An electron in a layer with a Coulomb-like wall potential and an electric field: local-energy bounds

In effective atomic units, H = −½ d²/dz² + 1/z + ½z acts in the 1D continuum region 0 < z < 4, with ψ = 0 on both walls. The electric force is 0.5, towards the left wall. Bound E, the lowest level, from both sides.

Bounds, including intermediate ones, are rounded outwards (lower ones down, upper ones up). Gaps and shortfalls come from the printed numbers.

Since 1/z + ½z ≥ 1.41, and the lowest level without it is at least 0.3084, E ≥ 1.718.

Put z = 4x and write ψ = f(x). On 0 < x < 1,
  Hf = [−x f″ + (8 + 64x²)f]/(32x).
The boundary conditions are f(0) = 0 and f(1) = 0. If f > 0 inside, E lies between the extremes of the local energy e = Hf/f (Barta). For e to stay finite, f needs f″(0) = 8f′(0) and f″(1) = 0.

For f = a₀ + a₁x + a₂x² + a₃x³ + a₄x⁴ that means a₀ = 0, 4a₁ − a₂ = 0, a₀ + a₁ + a₂ + a₃ + a₄ = 0 and a₂ + 3a₃ + 6a₄ = 0, so f = 3x + 12x² − 26x³ + 11x⁴ = x(1 − x)(3 + 15x − 11x²). Then e = (63 + 26x + 240x² − 176x³)/(24 + 120x − 88x²), which is least near x = 0.28 and greatest at x = 1, so 1.68 ≤ E ≤ 153/56.

Degree 7 allows:
  f = x(1 − x)(1 + 5x − x² − 20x³ + 24x⁴ − 8x⁵) = x + 4x² − 6x³ − 19x⁴ + 44x⁵ − 32x⁶ + 8x⁷,
  f′ = 1 + 8x − 18x² − 76x³ + 220x⁴ − 192x⁵ + 56x⁶,
  f″ = 8 − 36x − 228x² + 880x³ − 960x⁴ + 336x⁵,
  32x·Hf = 68x² + 244x³ − 776x⁴ + 928x⁵ − 1808x⁶ + 2880x⁷ − 2048x⁸ + 512x⁹,
  e = (17 + 78x − 116x² + 116x³ − 336x⁴ + 384x⁵ − 128x⁶)/(8 + 40x − 8x² − 160x³ + 192x⁴ − 64x⁵).
Expand both polynomials in x^j(1 − x)^(6 − j):
j | numerator | denominator | ratio
0 | 17 | 8 | 2.125
1 | 180 | 88 | 2.045
2 | 529 | 312 | 1.696
3 | 772 | 368 | 2.098
4 | 351 | 184 | 1.908
5 | 88 | 56 | 1.571
6 | 15 | 8 | 1.875
The denominators are positive, so f has no other zero and e is a weighted mean of the ratios. Rows 5 and 0 prove 1.571 ≤ E ≤ 2.125. Subdivision sharpens that to 1.774 ≤ E ≤ 2.125, with e least near x = 0.89.

Degree 10 does better:
  f = x(1 − x)(6 + 30x + x² − 105x³ + 3x⁴ + 278x⁵ − 350x⁶ + 178x⁷ − 34x⁸) = 6x + 24x² − 29x³ − 106x⁴ + 108x⁵ + 275x⁶ − 628x⁷ + 528x⁸ − 212x⁹ + 34x¹⁰,
  f′ = 6 + 48x − 87x² − 424x³ + 540x⁴ + 1650x⁵ − 4396x⁶ + 4224x⁷ − 1908x⁸ + 340x⁹,
  f″ = 48 − 174x − 1272x² + 2160x³ + 8250x⁴ − 26376x⁵ + 29568x⁶ − 15264x⁷ + 3060x⁸,
  32x·Hf = 366x² + 1424x³ − 1472x⁴ − 9242x⁵ + 21792x⁶ − 27680x⁷ + 37088x⁸ − 44948x⁹ + 34064x¹⁰ − 13568x¹¹ + 2176x¹²,
  e = (183 + 895x + 159x² − 4462x³ + 6434x⁴ − 7406x⁵ + 11138x⁶ − 11336x⁷ + 5696x⁸ − 1088x⁹)/(96 + 480x + 16x² − 1680x³ + 48x⁴ + 4448x⁵ − 5600x⁶ + 2848x⁷ − 544x⁸).
Expand both polynomials in x^j(1 − x)^(9 − j):
j | numerator | denominator | ratio
0 | 183 | 96 | 1.9063
1 | 2542 | 1344 | 1.8914
2 | 13907 | 7312 | 1.9019
3 | 37083 | 19936 | 1.8601
4 | 56179 | 29280 | 1.9187
5 | 49107 | 25744 | 1.9075
6 | 27671 | 14576 | 1.8984
7 | 10039 | 5248 | 1.9129
8 | 2132 | 1120 | 1.9036
9 | 213 | 112 | 1.9018
Rows 3 and 4 prove 1.8601 ≤ E ≤ 1.9187. Subdivision sharpens that to 1.8908 ≤ E ≤ 1.9063, with e least near x = 0.25.

The next level is Δ ≈ 1.09 higher. Polynomials fitted to flatten e about a numerical solution's energy, checked exactly, give:
degree | lower | upper | gap/Δ | seconds
6 | 1.73 | 2.07 | 0.31 | 0.008
8 | 1.873 | 1.924 | 0.047 | 0.01
10 | 1.8977 | 1.8992 | 0.0014 | 0.01
12 | 1.89836 | 1.89852 | 1.5e-4 | 0.02
15 | 1.89844234 | 1.89844319 | 7.8e-7 | 0.03

At E ≈ 1.898 the eigenfunction's series begins x + 4x² − 4.79x³ − 18.1x⁴ + 20.1x⁵, and f/6 begins x + 4x² − 4.83x³ − 17.7x⁴ + 18x⁵. The printed f of degree 10 has ⟨z⟩ ≈ 1.908, against 1.902 for the eigenfunction (both uncertified). Its bounds are 0.014 Δ apart, while its mean energy is only 2.0e-5 Δ above E (from unrounded values). The comparison bound falls short of the best upper bound by 0.17 Δ (potential's minimum).

The lowest level of H + gz is concave in g, with slope ⟨z⟩. Local-energy bounds put it above 1.917424 at g = 0.01, above 1.879379 at g = −0.01 and below 1.898443 at g = 0. The two chords give 1.8981 ≤ ⟨z⟩ ≤ 1.9064.